Is there a bond in the 6gσ state of NH⁷⁺?

An electron in ℝ³ has H = −½Δ − 7/r_A − 1/r_B in atomic units, with A and B fixed R apart. In ξ = (r_A+r_B)/R and η = (r_B−r_A)/R, the level that becomes 6g in the united atom, 6gσ, has axial angular momentum m = 0, one node in ξ and 4 nodes in η. With its energy E(R), does W = E + 7/R have a well, or dip under its limit at infinite R?

Bounds are rounded outwards (lower ones down, upper ones up), with distances after "good to" rounded up. The percentage and the limit on t come from the printed numbers, and are rounded down.

2sσ, 3pσ, 4dσ, 5fσ and 6gσ never cross, so at large R they end at −49/8 (n = 2 on A), −49/18 (n = 3 on A), −49/32 (n = 4 on A), −49/50 (n = 5 on A) and −49/72 (n = 6 on A), 6gσ with parabolic numbers n₁ = 1, n₂ = 4. There W ≈ −49/72 + 6/R − 27/(7R²) − 342/(49R³) (uncertified), which repels at long range through the charges 1 and 6 of the fragments.

With E = −2p²/R², 2r_Ar_B(H−E) is the sum of X = −∂(ξ²−1)∂ + p²(ξ²−1) − 8Rξ on ξ > 1 and Y = −∂(1−η²)∂ + p²(1−η²) − 6Rη on |η| < 1. X's second eigenvalue α and Y's fifth β grow with p and cancel at the level, so 6gσ lies above a trial energy exactly when α + β > 0 there. On Laguerre and Legendre series, X and Y are diagonal plus a sum of squares. Dropping the squares beyond a cut gives exact floors under α and β, and zeroing the coefficients beyond it gives ceilings. At R = 8.7, cuts at N Laguerre and L Legendre terms give:
N | L | W ≥ | W ≤ | above −49/72?
3 | 6 | −1.503 | 0.113 | undecided
3 | 8 | −0.512 | 0.025 | yes
3 | 10 | −0.109 | −0.028 | yes
4 | 12 | −0.059 | −0.050 | yes
4 | 14 | −0.053 | −0.051 | yes

By the virial theorem the product RE falls as R grows, with slope −⟨−½Δ⟩. So a floor under E at R keeps W ≥ −49/72 inwards as far as (RE + 7)/(−49/72). From R = 60:
E(60) ≥ −0.699, so RW ≥ 60×(−0.699) + 7 = −34.94, good to 51.4.
E(51.4) ≥ −0.702, so RW ≥ 51.4×(−0.702) + 7 = −29.0828, good to 42.8.
E(42.8) ≥ −0.707, so RW ≥ 42.8×(−0.707) + 7 = −23.2596, good to 34.2.
E(34.2) ≥ −0.714, so RW ≥ 34.2×(−0.714) + 7 = −17.4188, good to 25.6.
E(25.6) ≥ −0.726, so RW ≥ 25.6×(−0.726) + 7 = −11.5856, good to 17.1.
E(17.1) ≥ −0.754, so RW ≥ 17.1×(−0.754) + 7 = −5.8934, good to 8.7.
E(8.7) ≥ −0.857, so RW ≥ 8.7×(−0.857) + 7 = −0.4559, good to 0.7.
E(0.7) ≥ −0.892, so RW ≥ 0.7×(−0.892) + 7 = 6.3756, which isn't negative.
These 8 steps (60 ms) prove W ≥ −49/72 for all R ≤ 60. They exclude neither a well above −49/72 nor one beyond 60. The 6/R alone would allow steps of 6/(49/72) ≈ 8.82; the first is 8.6, and the shortest but the last 8.

At R = 8.7, E ≤ −0.8563 lies at least 0.175 under −49/72, which is at least 21.7% of the repulsion 7/8.7. Multiplying both charges by t and dividing R by t multiplies E by t² and the repulsion by t³, so 6gσ would dip under its limit for t < 0.217.